Free energy of the spin-½ transverse-field Ising antiferromagnet on the bilayer trellis lattice with two types of bond at T = 3

The infinite bilayer trellis lattice has sites A, B, C and D in each cell (x,y). With a bare letter meaning cell 0, the bonds of type 1 are the translates of A–A(1,0), A–B, A–C, A–C(−1,0), B–B(1,0), B–D, B–D(−1,0), C–C(1,0), C–D and D–D(1,0); those of type 2 are the translates of A–C(0,−1) and B–D(0,−1). Each site has Pauli matrices X, Y, Z, and H is the sum of XᵢXⱼ over bonds of type 1, (1/2) XᵢXⱼ over bonds of type 2 and −Zᵢ over sites. Bound f = −T ln tr e^(−H/T) per site.

Bounds are rounded outwards (lower ones down, upper ones up). Gaps and their scale Δ come from the printed numbers, and Δ is rounded up.

Cover the lattice with copies of a tile of N sites. The product of their Gibbs states gives Nf ≤ −T ln tr e^(−H_tile/T) + ⟨cut bonds⟩ (Gibbs–Bogoliubov).

The tile 1 = A, 2 = B, 3 = C, 4 = D has these levels.
even number of ↓: the characteristic polynomial has the factor E⁴ − 32E² + 128, and the levels are −5.226, −2.165, 0 (×4), 2.165, 5.226
odd number of ↓: −2 − 2√2, −2 (×2), 2 − 2√2, −2 + 2√2, 2 (×2), 2 + 2√2
With them unrounded, the trace is e^(1.74) + e^(1.61) + e^(0.72) + 2e^(2/3) + e^(0.28) + … ≈ 24.627, and the cut bonds average zero, so f ≤ −2.4028.

These are the bounds from the tiles found to keep the most squared coupling, with times that leave out that search.
N | bonds kept | f ≤ | time
4 | 4 of 12 | −2.4028 | 0.01 s
8 | 14 of 24 | −2.4818 | 0.03 s

Now order the sites by y, then x, then letter. Give each a shield, a few earlier sites, and let h be its bonds to earlier sites plus its field. By strong subadditivity, f is at least the mean over sites of ⟨h⟩ − T[S(site and shield) − S(shield)]. Each term alone is at least −T ln λmax(R), where R is e^(−h/T) traced over the site.
A has the earlier neighbours C(−1,0), A(−1,0), C(0,−1), and R has eigenvalues 2.141 (×4), 2.372 (×2), 2.861 (×2). Its shield then grows by D(−1,0).
B has the earlier neighbours A, D(−1,0), B(−1,0), D(0,−1), and R has eigenvalues 2.141 (×6), 2.372 (×6), 2.861 (×2), 3.662 (×2).
C has the earlier neighbours A, C(−1,0), and R has eigenvalues 2.112 (×2), 2.582 (×2). Its shield then grows by B, D(−1,0).
D has the earlier neighbours C, B, D(−1,0), and R has eigenvalues 2.226 (×6), 3.218 (×2). Its shield then grows by D(1,−1).
So −(3/4) ln(2.861 × 3.662 × 2.582 × 3.218) gives f ≥ −3.35. The Markov entropy decomposition instead minimizes that mean over density matrices that agree wherever their images under H's symmetries overlap, with shields grown to k sites. Its gap to the best tiling's f ≤ −2.4818 is given relative to Δ = 0.580, the most that the best lower bound lets f lie below −T ln 2.
k | unknown averages | f ≥ | gap/Δ | time
2 | 262 | −2.7432 | 45% | 1 s
3 | 282 | −2.7411 | 45% | 0.8 s
4 | 687 | −2.6593 | 31% | 3 s

These are some uncertified averages in the density matrices that attain those bounds.
average | k = 2 | k = 3 | k = 4
⟨XX⟩ on A, A(1,0) | −0.444 | −0.427 | −0.357
⟨XX⟩ on A, B | −0.466 | −0.470 | −0.415
⟨XX⟩ on A, C | −0.117 | −0.124 | −0.150
⟨XX⟩ on A, C(0,−1) | −0.456 | −0.449 | −0.399
⟨Z⟩ on A | 0.255 | 0.258 | 0.267
⟨XX⟩ on C(−1,0), C(0,−1) | −0.051 | −0.019 | −0.003
⟨XX⟩ on A(−1,0), C(0,−1) | 0.908 | 0.873 | 0.785
⟨XX⟩ on A, D(−1,0) | −0.027 | 0.050 | 0.084
⟨XX⟩ on A, B(−1,0) | 0.887 | 0.801 | 0.303

With translations as the only lattice symmetry, k = 2 gives −2.7775. For comparison, the high-temperature series −T ln 2 − (29/16)T⁻¹ + T⁻² − (391/384)T⁻³ is no bound. It is set beside the bounds on f here.
T | k = 2 ≥ | tiles ≤ | series
12 | −8.518 | −8.428 | −8.462
6 | −4.535 | −4.374 | −4.438
3 | −2.744 | −2.481 | −2.610
3/2 | −2.087 | −1.735 | −2.105
3/4 | −1.936 | −1.540 | −3.572